Rydberg blockade on a 10-site patch of the kagome lattice, at detuning Δ = 1

10 atoms sit on a triangular grid of spacing 1 (dots are empty):
 .   1   .
   2   3   4
 5   .   6
   7   8   9
 .  10   .
A radius of 1.3 blockades 14 pairs: 1–2, 1–3, 2–3, 2–5, 3–4, 3–6, 4–6, 5–7, 6–8, 6–9, 7–8, 7–10, 8–9, 8–10. No such pair may be doubly excited. In units of half the Rabi frequency, H = −Σ σˣᵢ − Δk on the allowed configurations, where k counts excited atoms and Δ = 1. Bound the lowest energy E₀.

Bounds, including those on Hψ/ψ, ⟨k⟩ and the cliques' levels, are rounded outwards (lower ones down, upper ones up). Widths come from the printed bounds.

Keeping the blockade only inside the cliques {1,2}, {3,4,6}, {5}, {7,8,10}, {9} enlarges the space, which can only lower the energy. Each clique is then a superatom whose drive grows as √size, with lowest level −(1 + √(1 + 4×3))/2 > −2.303, −(1 + √(1 + 4×2))/2 = −2 and −(1 + √(1 + 4×1))/2 > −1.619, so E₀ ≥ −2×2.303 − 2 − 2×1.619 = −9.844.

Off-diagonal elements are ≤ 0, so E₀ ≥ min Hψ/ψ for any ψ > 0 (Barta). The N(k) configurations with k excitations leave at most F(k) atoms free to be excited. Take ψ = 1ᵏ. Then Hψ/ψ (last column) is lowest for an excited set that leaves the most free:
k | N | such a set | its free atoms | F | −k − k − F ≥
0 | 1 | {} | {1…10} | 10 | −10
1 | 10 | {1} | {4…10} | 7 | −9
2 | 31 | {1,4} | {5,7,8,9,10} | 5 | −9
3 | 33 | {1,4,5} | {8,9,10} | 3 | −9
4 | 11 | {1,4,5,9} | {10} | 1 | −9
5 | 1 | {1,4,5,9,10} | {} | 0 | −10
So this ψ gives E₀ ≥ −10.00. From above, ψ = 1.1ᵏ weights the rows by N×1.21ᵏ ≈ 1, 12.1, 45.4, 58.5, 23.6, 2.59. The unrounded weights give ⟨k⟩ ≥ 2.6938, so E₀ ≤ −(1 + 2/1.1)⟨k⟩ ≤ −7.59.

Now let ψ be any function of k. Barta gives E₀ ≥ −9.08 if every ratio r(k) = ψ(k+1)/ψ(k) has F(k)r(k) ≤ 9.08 − k − k/r(k−1). Rounding each down:
  r(0) = 9.08/10 → 0.908
  r(1) = (9.08 − 1 − 1/0.908)/7 → 0.996
  r(2) = (9.08 − 2 − 2/0.996)/5 → 1.014
  r(3) = (9.08 − 3 − 3/1.014)/3 → 1.04
  r(4) = (9.08 − 4 − 4/1.04)/1 → 1.233
and finally 9.08 − 5 − 5/1.233 ≈ 0.025 ≥ 0. This is a tridiagonal eigenproblem with squared off-diagonals (k+1)F(k) = 10, 14, 15, 12, 5. Rayleigh's upper bound replaces F(k) by its mean (k+1)N(k+1)/N(k), giving 10, 2²×31/10 ≈ 12.4, 3²×33/31 ≈ 9.58, 4²×11/33 ≈ 5.33, 5²×1/11 ≈ 2.27.

Or each excited atom brings its own factor:
atoms | neighbours | factor | true occupation ≈
1, 10 | 1: {2,3} | 1.25 | 0.63
4, 9 | 4: {3,6} | 1.33 | 0.64
5 | 5: {2,7} | 1.31 | 0.63
2, 7 | 2: {1,3,5} | 0.6 | 0.03
3, 8 | 3: {1,2,4,6} | 0.39 | 0.02
6 | 6: {3,4,8,9} | 0.4 | 0.02
Of the 87 configurations, none is worse than the first of these three:
  {3,5,8} excited, none free: −3 − 2/0.39 − 1/1.31 ≥ −8.892
  {1,4,5,8} excited, none free: −4 − 1/1.25 − 1/1.33 − 1/1.31 − 1/0.39 ≥ −8.880
  {1,4,5,9,10} excited, none free: −5 − 2/1.25 − 2/1.33 − 1/1.31 ≥ −8.868
So E₀ ≥ −8.892, against −10.00 with one factor.

Barta's and Rayleigh's bounds, each optimized separately, with parameters counted after symmetry and widths relative to the 3.3031 that driving provably gains below −5:
  ψ(k), from the two tridiagonal eigenvalues (5 parameters): [−9.0763, −7.6936], 42%
  a factor per excited atom (6 parameters): [−8.8591, −8.2910], 17%
  × a function of k (10 parameters): [−8.5385, −8.2962], 7.3%
  × a factor per free atom (14 parameters): [−8.3469, −8.3026], 1.3%
  × pair factors at distance 2 in the blockade graph (20 parameters): [−8.3209, −8.3028], 0.55%
  eigenvector (all 87 configurations): [−8.3032, −8.3031]

Elsewhere ψ(k) gives [−2.17, −2.09] at Δ = −4, [−6.41, −5.50] at Δ = 0, [−12.60, −11.26] at Δ = 2 and [−100.26, −100.11] at Δ = 20. For large Δ the ends approach −5Δ − 5/Δ and −5Δ − 2.27/Δ.